Closed-form bounds for a benzenoid C₃₀H₁₈ hydrocarbon of seven rings in the Hubbard model

The molecule is C₃₀H₁₈, with the SMILES c1ccc2cc3c(ccc4c3ccc3c5cc6ccccc6cc5ccc34)cc2c1. Its 30 carbons, numbered in that order, have one π orbital each, and the 36 bonds are 1–2–…–27, 28–29–30, 1–30, 4–29, 6–11, 7–28, 10–27, 14–27, 15–24 and 17–22. The Hamiltonian is H = −t Σ hᵢⱼ + U Σ nᵢ↑nᵢ↓, where hᵢⱼ = Σσ (c†ᵢσ cⱼσ + h.c.) hops along a bond. Here t = 1 and U = 1, so energies are in units of t.

We bracket E₀, the lowest energy of this finite lattice model with 30 π electrons, from the bond graph and its spectrum. Working figures are rounded, while bounds come from interval arithmetic.

Bounds are rounded outwards (lower ones down, upper ones up), and working figures to the nearest. Gaps and percentages come from the printed bounds, and a percentage after “at least” is rounded down.

The graph is bipartite, with the 15 atoms 1, 3, 5, 7, 9, 11, 13, 15, 17, 19, 21, 23, 25, 27 and 29 on one sublattice and 15 on the other, so by Lieb's theorem the ground state has spin 0. Its adjacency matrix A has no zero eigenvalues, and the eigenvalues are ±x, where y = x² solves y¹⁵ − 36y¹⁴ + 576y¹³ − … − 625 = 0. So x = 2.56110, 2.41267, 2.21650, 1.97710, 1.67922, 1.55044, 1.44633, 1.32725, 1.27263, 1.11414, 1.07279, 0.86417, 0.77028, 0.46033 and 0.39633. Dropping the repulsion gives E₀ ≥ −2Σx ≥ −42.243.

Langer and Mattis's bound splits H − 7.5 by spin, into two copies of Tσ + 0.25Σsᵢ(nᵢσ − ½), where Tσ is one spin's hopping and sᵢ = 2nᵢ,−σ − 1 = ±1 is conserved. With s the diagonal matrix of those signs, each is at least −½tr√(A² + 0.0625 − 0.25(As + sA)). Changing sign on one sublattice reverses only the last term, so by concavity it can be dropped:
E₀ ≥ 7.5 − tr√(A² + 0.0625) ≈ 7.5 − 2(2.5733 + 2.4256 + 2.2306 + 1.9928 + 1.6977 + 1.5705 + 1.4678 + 1.3506 + 1.2970 + 1.1418 + 1.1015 + 0.8996 + 0.8098 + 0.5238 + 0.4686) = −35.6020, and the certified bound is E₀ ≥ −35.603.

Counting closed walks avoids the eigenvalues. From tr A² = 72, Jensen's inequality gives E₀ ≥ 7.5 − 30√(12/5 + 0.0625) ≥ −39.578. The graph has 36 bonds, 54 two-bond paths, 81 three-bond paths, 12 three-armed stars and seven 6-cycles, so tr A⁴ = 2×36 + 4×54 = 288 and tr A⁶ = 2×36 + 12×54 + 6×81 + 12×12 + 12×7 = 1434. The Gauss rule with these moments of y = x² has nodes at the roots of 96y² − 619y + 564, 1.0982 and 5.3497, with weights 20.8141 and 9.1859. It can only overestimate √(y + 0.0625), whose fourth derivative is negative, so E₀ ≥ −36.295, which recovers 83% of the 3.975 that Jensen lost.

From above, the free determinant has double occupancy 1/4 on each atom, so E₀ ≤ 7.5 − 2Σx ≤ −34.742.

The free determinant Φ can also be mixed with Σ(nᵢ↑ − ½)(nᵢ↓ − ½)Φ. Φ's bond orders pᵢⱼ = (sign A)ᵢⱼ are 0.592 (1–2), 0.732 (1–30), 0.731 (2–3), 0.544 (3–4), 0.587 (4–5), 0.494 (4–29), 0.642 (5–6), 0.497 (6–7), 0.454 (6–11), 0.502 (7–8), 0.623 (7–28), 0.769 (8–9), 0.518 (9–10), 0.564 (10–11), 0.504 (10–27), 0.567 (11–12), 0.719 (12–13), 0.541 (21–22) and 0.592 (22–23) up to symmetry. Before rounding, they have Σp⁴ = 5.039 over all pairs and Σp³ = 7.790 over bonds. By Wick's theorem the new state has norm² v = (30 + 2×5.039)/16 = 2.505, and lies (42.243 + 2×7.790)/(4v) = 5.771 above Φ. This two-state mixture has about −34.743 + 2.8855 − √(2.8855² + v), and gives E₀ ≤ −35.148.

With the two-state mixture, −35.603 ≤ E₀ ≤ −35.148, a gap of 1.3% of that state's binding energy from separate atoms. A matrix-product state of bond dimension 200 reaches −35.215, so at least 14% of that gap is on the upper side. Redoing the closed-form constructions at other U gives:

U | E₀ ≥ | ≤ free determinant | ≤ two-state mixture | gap to the best of these
0.25 | −40.423 | −40.367 | −40.394 | 0.072%
0.5 | −38.713 | −38.492 | −38.599 | 0.30%
2 | −30.443 | −27.242 | −28.640 | 6.3%
3 | −26.384 | −19.742 | −22.413 | 18%
4 | −23.142 | −12.242 | −16.314 | 42%